Zero-range trimers of one atom each of ¹⁷⁴Yb, ⁵³Cr and ⁴⁰K

One atom each of ¹⁷⁴Yb, ⁵³Cr and ⁴⁰K are at rest in the continuum, with orbital angular momentum L = 0. Units are such that ħ²/2m = 20/87, 40/53 and 1. The ¹⁷⁴Yb–⁴⁰K and ⁵³Cr–⁴⁰K pairs alone have zero-range s-wave forces, which act only while the third particle's wave number q is below Λ = 1. The scattering length is a₁ = −30, −200, −1000, ∞, 5000, 300 or 10 for the first, with a₂ = ∞. Enclose the trimers' energies E = −B.

Bounds and ranges are rounded outwards (lower ends down, upper ends up), with λ and each entry of Schur's maximum rounded up. Percentage excesses and successive ratios come from the printed bounds.

Counting levels. Below the dimer threshold, the number of levels under −B equals the number of eigenvalues above 1 of the Skorniakov–Ter-Martirosian kernel K(q, q′) on 0 < q < Λ (Birman–Schwinger). With k = ħ²/2m, a pair ij and its spectator l have kinetic energy κp² + νq², where κ = kᵢ + kⱼ and ν = kₗ + kᵢkⱼ/κ, and d(q) is the pair's inverse scattering amplitude. Passing a particle k from a pair κ to a pair κ′ contributes w/(π sin φ) times the Legendre function Q₀(z) = artanh(1/z), where sin φ = k/√(κκ′) and w counts the exchanges:
¹⁷⁴Yb–⁴⁰K has κ = 107/87 and ν ≈ 0.9416, so d₁(q) = √(0.7656q² + (87/107)B) − 1/a₁;
⁵³Cr–⁴⁰K has κ = 93/53 and ν ≈ 0.6600, so d₂(q) = √(0.3761q² + (53/93)B) − 1/a₂;
w = 1 and sin φ ≈ 0.6807 give K₁₂ ≈ 0.4676 Q₀[((93/53)q² + (107/87)q′² + B)/(2qq′)]/√(d₁(q) d₂(q′)).
K is symmetric, and its other blocks vanish. These decimals are rounded, and everything is calculated from the unrounded κ, ν and sin φ.

Scale invariance. At B = 1/a = 0 and without the cut-off, each block multiplies q^(is − 1/2) by 2w sinh(φs)/[s sin 2φ cosh(πs/2)], with q measured in units of √κ. At s = 0 these form the matrix [0, 1.5015; 1.5015, 0], whose top eigenvalue is at most λ = 1.502. It falls to 1 at s₀ ∈ [0.64610, 0.64611], so when every a is infinite there is an Efimov tower, with energy ratios tending to exp(2π/s₀) ≈ 1.67×10⁴. Since Q₀ is positive and falls as B grows, Schur's test rules out levels below −B if d(q) ≥ λq√(ν/κ) for all q < Λ. Take a₁ = 10, where the threshold is at B ≈ 0.01230. The worst q is Λ, so B ≤ max of κ(λΛ√(ν/κ) + 1/a)² − νΛ², that is of 1.52 and 0.829.

Sharper tests. A trace of K² or K⁴ below 1 also excludes levels. For two-sided bounds, K is interpolated at n Gauss points on each of about 8 panels (more at shallower depths). Analyticity bounds the error in the Hilbert–Schmidt norm by a δ ∝ 3⁻ⁿ, and no eigenvalue moves by more. For the lowest level:
test | B ≥ | B ≤ | its excess over the best lower bound | time
Schur's test | – | 1.52 | 9744% | <0.01 s
tr K² < 1 | – | 0.0475 | 208% | 0.06 s
tr K⁴ < 1 | – | 0.0255 | 65% | 0.07 s
n = 7, δ ≈ 0.16 | – | 0.0315 | 104% | 0.07 s
n = 10, δ ≈ 0.0061 | 0.0151 | 0.0158 | 2.3% | 0.1 s
n = 14, δ ≈ 7.5×10⁻⁵ | 0.015437 | 0.015445 | 0.024% | 0.2 s
n = 19, δ ≈ 3.1×10⁻⁷ | 0.01544134 | 0.01544140 | 0.00039% | 0.2 s
At that level K's largest eigenvalues in size are about −1.000, 1.000, 0.298, −0.298 and 0.084; all but the 1 are slack in the traces. As the depth below threshold shrinks, the three highest eigenvalues rise (uncertified; the trace runs over all, unrounded):
depth | first | second | third | tr K²
0.3 | 0.3116 | 0.0273 | 0.00289 | 0.1957
0.03 | 0.7173 | 0.1555 | 0.0351 | 1.080
0.003 | 1.004 | 0.2997 | 0.0850 | 2.212
0.0003 | 1.134 | 0.3658 | 0.1082 | 2.866
3×10⁻⁵ | 1.180 | 0.3875 | 0.1154 | 3.115
3×10⁻⁷ | 1.200 | 0.3965 | 0.1183 | 3.225

The spectrum, with n = 19 (14 for the last column) and up to five levels. Depths are measured from the threshold.
a₁ | threshold B | depths of the levels | any other is shallower than
−30 | 0 | none found | 9×10⁻¹⁰
−200 | 0 | [0.0008686, 0.0008687] | 9×10⁻¹⁰
−1000 | 0 | [0.001097, 0.001098] | 9×10⁻¹⁰
∞ | 0 | [0.0011581, 0.0011583]; [6.9188×10⁻⁸, 6.9195×10⁻⁸] | 9×10⁻¹⁰
5000 | 4.920×10⁻⁸ | [0.001170, 0.001171]; [1.482×10⁻⁷, 1.483×10⁻⁷] | 9×10⁻¹⁰
300 | 1.367×10⁻⁵ | [0.001358, 0.001359] | 1×10⁻⁹
10 | 0.01230 | [0.003142, 0.003143] | 1×10⁻⁶
At a = ∞ successive ratios lie in [16736, 16742], against the limit of about 1.67×10⁴.